The spectral gap from a supersymmetric partner

(a) On the line let W = −(3/2)e^(−x) − 1 + (1/4)e^x and H₋ = −d²/dx² + W² − W′. Bound the gap Δ above its ground state.
(b) As in (a), with W = −(3/2)e^(−x) − 1 + 2e^x.

Bounds are rounded outwards (lower ones down, upper ones up). Percentages come from the rounded numbers as printed.

(a) With Q = d/dx + W, H₋ = Q†Q annihilates the normalizable exp(−∫W). QQ† has the same spectrum without that zero, so Δ is the lowest level of H = QQ† = −d²/dx² + V, with V = W² + W′. Put y = e^(−x) > 0, so that y′ = −y and V = 9y²/4 + 9y/2 + 1/4 − 1/(4y) + 1/(16y²).

As H = H₋ + 2W′ and
  y(2W′ − 12/5) = 3y² − 12y/5 + 1/2 = 3(y − 2/5)² + 1/50 ≥ 0
the Bakry–Émery bound is Δ ≥ 12/5 = 2.4.

For real w(x), integrating ‖ψ′ + wψ‖² by parts gives H = A†A + U, with A = d/dx + w and U = V + w′ − w². As A†A ≥ 0, Δ ≥ inf U, and a number lies under U if the difference can be written with no negative term.

With w = ky + b + a/y, U = (9/4 − k²)y² + (−2bk − k + 9/2)y − 2ak − b² + 1/4 + (−2ab + a − 1/4)/y + (1/16 − a²)/y², and inf U is largest near a = 0.250, b = −0.575 and k = −1.50. For w = −3y/2 − 1/2 + 1/(4y),
  w′ = 3y/2 + 1/(4y) and w² = 9y²/4 + 3y/2 − 1/2 − 1/(4y) + 1/(16y²)
  U = 9y/2 + 3/4 + 1/(4y)
  y(U − 57/20) = 9y²/2 − 21y/10 + 1/4 = (9/2)(y − 7/30)² + 1/200 ≥ 0
so Δ ≥ 57/20 = 2.85.

No orthogonality is needed for an upper bound on the partner. Take ψ = φ = y² e^(−6y), so that ψ′/φ = 6y − 2. Averaging over the normalized φ², ⟨yⁿ⁺¹⟩/⟨yⁿ⟩ = (n + 4)/12, so ⟨1/y²⟩ = 24, ⟨1/y⟩ = 4, ⟨y⟩ = 1/3 and ⟨y²⟩ = 5/36. Then
  kinetic = ⟨36y² − 24y + 4⟩ = 5 − 8 + 4 = 1
  potential = ⟨9y²/4 + 9y/2 + 1/4 − 1/(4y) + 1/(16y²)⟩ = 5/16 + 3/2 + 1/4 − 1 + 3/2 = 41/16
and Δ ≤ 1 + 41/16 = 57/16 < 3.57.

So 2.85 ≤ Δ ≤ 3.57, a gap of 22% of Δ itself. Numerically (uncertified) Δ ≈ 3.242. On the same scale the lower bounds 2.40 and 2.85 miss it by 26% and 12%, and the upper by 10%.

(b) Put y = e^(−x) > 0, so that y′ = −y and V = 9y²/4 + 9y/2 − 5 − 2/y + 4/y².

As H = H₋ + 2W′ and
  y(2W′ − 48/7) = 3y² − 48y/7 + 4 = 3(y − 8/7)² + 4/49 ≥ 0
the Bakry–Émery bound is Δ ≥ 48/7 > 6.85.

With w = ky + b + a/y, U = (9/4 − k²)y² + (−2bk − k + 9/2)y − 2ak − b² − 5 + (−2ab + a − 2)/y + (4 − a²)/y², and inf U is largest near a = 2.00, b = −0.780 and k = −1.50. For w = −3y/2 − 3/4 + 2/y,
  w′ = 3y/2 + 2/y and w² = 9y²/4 + 9y/4 − 87/16 − 3/y + 4/y²
  U = 15y/4 + 7/16 + 3/y
  y(U − 57/8) = 15y²/4 − 107y/16 + 3 = (15/4)(y − 107/120)² + 71/3840 ≥ 0
so Δ ≥ 57/8 > 7.12.

Take ψ = φ = y⁵ e^(−5y), so that ψ′/φ = 5y − 5. Averaging over the normalized φ², ⟨yⁿ⁺¹⟩/⟨yⁿ⟩ = (n + 10)/10, so ⟨1/y²⟩ = 25/18, ⟨1/y⟩ = 10/9, ⟨y⟩ = 1 and ⟨y²⟩ = 11/10. Then
  kinetic = ⟨25y² − 50y + 25⟩ = 55/2 − 50 + 25 = 5/2
  potential = ⟨9y²/4 + 9y/2 − 5 − 2/y + 4/y²⟩ = 99/40 + 9/2 − 5 − 20/9 + 50/9 = 637/120
and Δ ≤ 5/2 + 637/120 = 937/120 < 7.81.

So 7.12 ≤ Δ ≤ 7.81, a gap of 9.1% of Δ itself. Numerically (uncertified) Δ ≈ 7.589. On the same scale the lower bounds 6.85 and 7.12 miss it by 9.7% and 6.2%, and the upper by 2.9%.